Exactly solvable pieces for the SU(3) Heisenberg model on the bilayer martini lattice, J = (1, 1, 1, 1)

SU(3) spins, each with three colours, sit on the infinite bilayer martini lattice. Its 2D cell has eight sites (A1 to A6, B1, B2), and B1(0,−1) is B1 shifted by (0,−1) cells. Each cell's 16 bonds form four symmetry classes:
class 1, J₁ = 1: A1–A2, A1–A4, A2–A4, A3–A5, A3–A6, A5–A6 (in a layer, making triangles)
class 2, J₂ = 1: A1–B1(0,−1), A2–B1(−1,0), A3–B2(−1,0), A4–B1, A5–B2, A6–B2(0,−1) (in a layer, making three-arm stars)
class 3, J₃ = 1: A1–A6, A2–A3, A4–A5 (rungs, making dimers)
class 4, J₄ = 1: B1–B2 (rungs, making dimers)
H = Σ J Pᵢⱼ counts each bond once, and Pᵢⱼ swaps two sites' colours. Bound the ground-state energy per site, e.

Decimal bounds are rounded outwards (lower ones down, upper ones up). Gaps and percentages come from the printed numbers.

Let pₖ be the mean of ⟨P⟩ over class k. The classes have 3/4, 3/4, 3/8 and 1/8 bonds per site, so e = (3/4)p₁ + (3/4)p₂ + (3/8)p₃ + (1/8)p₄. An operator inequality on a small piece, averaged over its symmetry copies, constrains p₁, p₂, p₃ and p₄ in any state. Minimizing e under such constraints gives a lower bound. A piece's sites are numbered as listed. The sum C of all swaps within a set equals Σ (column − row) over the boxes of its Young diagram, which has at most three rows, and subsets' diagrams combine by the Littlewood–Richardson rule. Diagrams are given by row lengths, in the order of the C terms.

Single bonds allow −1 ≤ p₁, p₂, p₃, p₄ ≤ 1, so e ≥ −2, with the optimum p = (−1, −1, −1, −1).

Stars.
(a) On the four-arm star {A1, A2, A4, A6, B1(0,−1)}, P₁₂+P₁₃+P₁₄+P₁₅ = C(1…5) − C(2…5) has minimum −2, at [2,2,1] [2,2] (C = −2, 0) and [3,1,1] [3,1] (C = 0, 2), and next −1, at [4,1] [4] (C = 5, 6). Its bonds 1–2, 1–3 (class 1), 1–5 (class 2) and 1–4 (class 3) give 2p₁ + p₂ + p₃ ≥ −2, which the last optimum's −4 violates.
(b) The four-arm star {B1, A4, B2, A1(0,1), A2(1,0)} has the levels of (a). Its bonds 1–2, 1–4, 1–5 (class 2) and 1–3 (class 4) give 3p₂ + p₄ ≥ −2, which the last optimum's −4 violates.
By (a) and (b), e = (3/8)(2p₁ + p₂ + p₃) + (1/8)(3p₂ + p₄) ≥ −3/4 − 1/4 = −1, now at p = (−1/3, −1/3, −1, −1).

Simplices gain nothing, as p = (−1/3, −1/3, −1, −1) still satisfies the one inequality kept for these pieces: 3p₁ ≥ −3, from equal weights on the triangle {A1, A2, A4}.

Complete multipartite pieces.
(c) On the square {A1, A3, A2, A6} (opposite corners first), P₁₃+P₁₄+P₂₃+P₂₄ = C(1…4) − C(3,4) − C(1,2) has minimum −2, at [2,1,1] [2] [1,1] (C = −2, 1, −1) and [2,2] [2] [2] (C = 0, 1, 1), up to swapping like groups of sites, and next 0, for example at [2,1,1] [1,1] [1,1] (C = −2, −1, −1). Its bonds 1–3, 2–4 (class 1) and 1–4, 2–3 (class 3) give 2p₁ + 2p₃ ≥ −2, which the last optimum's −8/3 violates.
They gain nothing, as p = (−2/3, −1/3, −1/3, −1) has the same energy and satisfies the earlier ones and both inequalities kept for these pieces. The other is 2p₂ + p₃ + p₄ ≥ −2, from equal weights on the square {A1, B2(0,−1), A6, B1(0,−1)} (opposite corners first).

Pieces with weighted inner bonds gain nothing, as p = (−2/3, −1/3, −1/3, −1) still satisfies all 5 inequalities kept for these pieces, which aren't listed here.

Trial states give upper bounds.
A group of n sites, antisymmetrized in n colours, has P = −1 inside. Between groups of n and m sites with s colours in common, ⟨P⟩ = s/(nm).
Colour {A1, A4} with 1,2, {A2, B1(−1,0)} with 1,3, {A3, B2(−1,0)} with 1,2 and {A5, A6} with 1,3, and repeat in every cell. Then p₁ = (2 × (−1) + 4 × 1/4)/6 = −1/6, p₂ = (2 × (−1) + 4 × 1/4)/6 = −1/6, p₃ = 1/4 and p₄ = 1/4, so e ≤ −1/8 = −0.125.
Colour {A1, A2, A4} with 1,2,3, {A3, A5, A6} with 1,2,3 and {B1, B2} with 1,2, and repeat in every cell. Then p₁ = −1, p₂ = 1/3, p₃ = 1/3 and p₄ = −1, so e ≤ −1/2 = −0.5.
Random colours have e = 2/3, and the second state gains 7/6 on that.

Each row keeps the pieces above it, except in the last column. Gaps run from the exact fractions above to the −1/2 of the second state, relative to that gain.
pieces added | inequalities kept for these pieces (the strongest for each left side) | e ≥ | gap | e ≥ from these and single bonds
single bonds | 8 | −2.0000 | 129% | −2.0000
stars | 12 | −1.0000 | 43% | −1.0000
simplices | 1 | −1.0000 | 43% | −2.0000
complete multipartite pieces | 2 | −1.0000 | 43% | −1.5000
pieces with weighted inner bonds | 5 | −1.0000 | 43% | −2.0000
The last column also rests on:
  for complete multipartite pieces, e = (1/2)p₁ + (1/2)p₂ + (1/8)(2p₁ + 2p₃) + (1/8)(2p₂ + p₃ + p₄) ≥ −1/2 − 1/2 − 1/4 − 1/4 = −3/2
Of the inequalities kept in all rows together, 15 aren't printed above, as no bound in the table needs them.

So −1.0000 ≤ e ≤ −0.5000. The second state leaves slack 2/3 in (a) and 2 in (b). Multiplied by 3/8 and 1/8, that is 50% and 50% of the gap of 1/2. With e ≤ −1/2, single bonds and the lettered inequalities force p₁ ≤ 0.667; p₂ ≤ 0.500.

With unweighted pieces alone, the bound depends on the number of colours as follows:
colours | inequalities that decide | e ≥
2 | 2p₁ + p₂ + p₃ ≥ −1 (four-arm star); 3p₂ + p₄ ≥ −1 (four-arm star) | −1/2
3 | 2p₁ + p₂ + p₃ ≥ −2 (four-arm star); 3p₂ + p₄ ≥ −2 (four-arm star) | −1
4 | 2p₁ + p₂ + p₃ ≥ −3 (four-arm star); 3p₂ + p₄ ≥ −3 (four-arm star) | −3/2
5, 6 or 8 | p₁ ≥ −1 (bond); p₂ ≥ −1 (bond); p₃ ≥ −1 (bond); p₄ ≥ −1 (bond) | −2